Choosing moments to bound the energy of a seven-site cluster with 11 bonds in the extended Hubbard model

The seven sites have one orbital each, and the 11 bonds are 1–2–3–4–5–6, 1–3, 1–5, 2–5, 2–7, 3–5 and 3–6. The Hamiltonian is H = −t Σ hᵢⱼ + U Σ nᵢ↑nᵢ↓ + V Σ (nᵢ − 1)(nⱼ − 1), where hᵢⱼ = Σσ (c†ᵢσ cⱼσ + h.c.) hops along a bond. Here t = −1, U = 6 and V = 2 on the bonds, so energies are in units of |t|.

E₀ is the lowest energy of this finite lattice model with four electrons. Which of 10 families of constraints raise a lower bound on it most?

Bounds are rounded outwards (lower ones down, upper ones up), and in the table of candidates, shares between 1.5% and 2% are rounded down. Unless stated otherwise, gaps and percentages come from the printed numbers.

The one-electron levels are −2.195, −1.377, −1, 0 (twice), 0.901 and 3.671, so four free electrons close a shell below a gap of 0.377, at a total of −7.14. With the interaction, the best determinant found, which breaks spin symmetry with |n↑ − n↓| up to 0.65, gives E₀ ≤ −4.859, and a Lanczos vector of spin 0 over 441 determinants gives E₀ ≤ −5.154. Their difference, 0.295, serves as the correlation energy.

A ground state makes the matrix ⟨A†B⟩ positive semidefinite for A, B in any list of operators, and has ⟨A†(Σnᵢ − 4)⟩ = 0, so the least ⟨H⟩ under these conditions is a lower bound. The first list has 1, cᵢσ, nᵢ, nᵢ↑nᵢ↓, cᵢ↑cᵢ↓, the spins Sᵢ and their adjoints. Averaging over spin rotations and the four permutations of the sites that preserve H leaves 92 unknown moments, and the bound is −7.420. No state has the optimal moments found. They make site 2 empty, single and double with probabilities p₀ = 0.166, p₁ = 0.834 and p₂ = 0.000, for which Cauchy–Schwarz limits √(⟨h₁₂⟩² + ⟨h₂₃⟩² + ⟨h₂₅⟩² + ⟨h₂₇⟩²) to √(8p₁)(√p₀ + √p₂) = 1.05, yet they have √(0.098² + 0.851² + 0.851² + 0.964²) = 1.55.

At site 1 the equations of motion are
  [c₁↑, H] = c₂↑ + c₃↑ + c₅↑ + 6n₁↓c₁↑ + φc₁↑,
  [n₁↓c₁↑, H] = 6n₁↓c₁↑ + φn₁↓c₁↑ + (n₁↓c₂↑ − S⁻₁c₂↓ + c†₂↓c₁↑c₁↓) + (n₁↓c₃↑ − S⁻₁c₃↓ + c†₃↓c₁↑c₁↓) + (n₁↓c₅↑ − S⁻₁c₅↓ + c†₅↓c₁↑c₁↓),
where φ = 2(n₂ − 1) + 2(n₃ − 1) + 2(n₅ − 1) is the potential of the other sites.
They suggest some of these 10 candidates, each taken together with adjoints, spin-rotated images and i ↔ j:
- Hubbard operators: nᵢ↓cᵢ↑ on the 7 sites
- bond hops: c†ᵢσ cⱼσ′ on the 11 bonds
- bond pairs: cᵢσ cⱼσ′ on the 11 bonds
- spin-dressed electrons: Sᶻᵢcⱼ↑ + S⁻ᵢcⱼ↓ on the 11 bonds
- charge-dressed electrons: nᵢcⱼ↑ on the 11 bonds
- pair-dressed holes: c†ⱼ↓cᵢ↑cᵢ↓ on the 11 bonds
- assisted hops: Σσ (nᵢ,−σ − ½)c†ᵢσ cⱼσ on the 11 bonds
- spin-dressed Hubbard operators: Sᶻᵢ(nⱼ↓ − ½)cⱼ↑ + S⁻ᵢ(nⱼ↑ − ½)cⱼ↓ on the 11 bonds
- distant charge dressings: nᵢcₖ↑ on the 8 pairs i, k two bonds apart
- two-site density matrices: ρ ⪰ 0 on the 11 bonds

Each round tries every candidate left. The table gives the share of the remaining gap that it closes, and the best is kept. A row ends when its family is kept. We stop after six rounds. Figures for sets whose bounds aren't printed use unrounded values.

candidate | round 1 | round 2 | round 3 | round 4 | round 5 | round 6
Hubbard operators | 6% | 3% | 2% | 4% | 36%
bond hops | 69%
bond pairs | 23% | 48%
spin-dressed electrons | 0% | 10% | 2% | 5% | 27% | 37%
charge-dressed electrons | 36% | 17% | 1% | 9%
pair-dressed holes | 6% | 6% | 4% | 3% | 14% | 12%
assisted hops | 18% | 39% | 27%
spin-dressed Hubbard operators | 0% | 0% | 0% | <0.1% | 7% | 15%
distant charge dressings | 26% | 5% | 1% | 1.6% | 29% | 37%
two-site density matrices | 27% | 22% | 3% | 7% | 3% | 2%

round | added | moments | largest block | seconds for the kept set | E₀ ≥ | gap/correlation energy
1 | bond hops | 222 | 21 | 0.1 | −5.863 | 240%
2 | bond pairs | 243 | 21 | 0.1 | −5.524 | 125%
3 | assisted hops | 568 | 43 | 0.4 | −5.424 | 92%
4 | charge-dressed electrons | 615 | 43 | 0.5 | −5.399 | 83%
5 | Hubbard operators | 627 | 43 | 0.6 | −5.311 | 53%
6 | distant charge dressings | 723 | 43 | 0.6 | −5.253 | 34%

The Hubbard operators work together with the charge-dressed electrons: they raise the bound by 0.010 in round 4, but by 0.088 in round 5. Once the bond hops are in, the gain from charge-dressed electrons falls from 0.825 to 0.118. Leaving one family out of the final set multiplies its gap by 2.2 (bond hops), 1.08 (bond pairs), 1.75 (assisted hops), 1.95 (charge-dressed electrons), 1.78 (Hubbard operators) and 1.59 (distant charge dressings).

Here are some uncertified moments of the optima found, beside the symmetry-averaged trial state's.

moment | round 1 | round 2 | round 6 | trial state
⟨n₁⟩ | 0.255 | 0.286 | 0.377 | 0.407
⟨n₂⟩ | 0.749 | 0.777 | 0.764 | 0.752
⟨n₃⟩ | 1.113 | 1.075 | 1.071 | 1.067
⟨n₄⟩ | 0.237 | 0.254 | 0.249 | 0.253
⟨n₇⟩ | 0.295 | 0.279 | 0.220 | 0.202
⟨n₁↑n₁↓⟩ | 0.0002 | 0.0003 | 0.004 | 0.007
⟨n₂↑n₂↓⟩ | 0.029 | 0.036 | 0.032 | 0.025
⟨n₃↑n₃↓⟩ | 0.184 | 0.170 | 0.168 | 0.168
⟨n₄↑n₄↓⟩ | 0.0002 | 0.001 | 0.004 | 0.004
⟨n₇↑n₇↓⟩ | 0.002 | 0.0004 | 0.001 | 0.0001
⟨h₁₂⟩ | −0.136 | −0.161 | −0.282 | −0.303
⟨h₁₃⟩ | −0.486 | −0.508 | −0.617 | −0.682
⟨h₂₃⟩ | −0.661 | −0.677 | −0.555 | −0.491
⟨h₂₇⟩ | −0.864 | −0.828 | −0.774 | −0.750
⟨h₃₄⟩ | −0.643 | −0.660 | −0.684 | −0.715
⟨h₃₅⟩ | −0.216 | −0.060 | 0.024 | 0.134

With the multipliers checked in interval arithmetic, the families kept give −5.253 ≤ E₀ ≤ −5.154. For other values of V, here is the bracket with the first list and Hubbard operators, and the share of it that one more family closes.

V | 0 | 0.75 | 1.5 | 3 | 6
E₀ ≤ | −5.311 | −4.933 | −4.934 | −7.375 | −19.419
E₀ ≥ | −6.367 | −6.508 | −6.799 | −9.956 | −22.918
bond hops | 40% | 60% | 68% | 80% | 74%
bond pairs | 4% | 24% | 24% | 57% | 98%
spin-dressed electrons | 66% | 46% | 23% | 7% | 10%
charge-dressed electrons | 37% | 56% | 64% | 88% | 99.8%
pair-dressed holes | 20% | 20% | 16% | 13% | 30%
assisted hops | 28% | 51% | 44% | 16% | 26%
spin-dressed Hubbard operators | 45% | 30% | 15% | 2% | 6%
distant charge dressings | 8% | 29% | 42% | 65% | 82%
two-site density matrices | 16% | 36% | 37% | 50% | 86%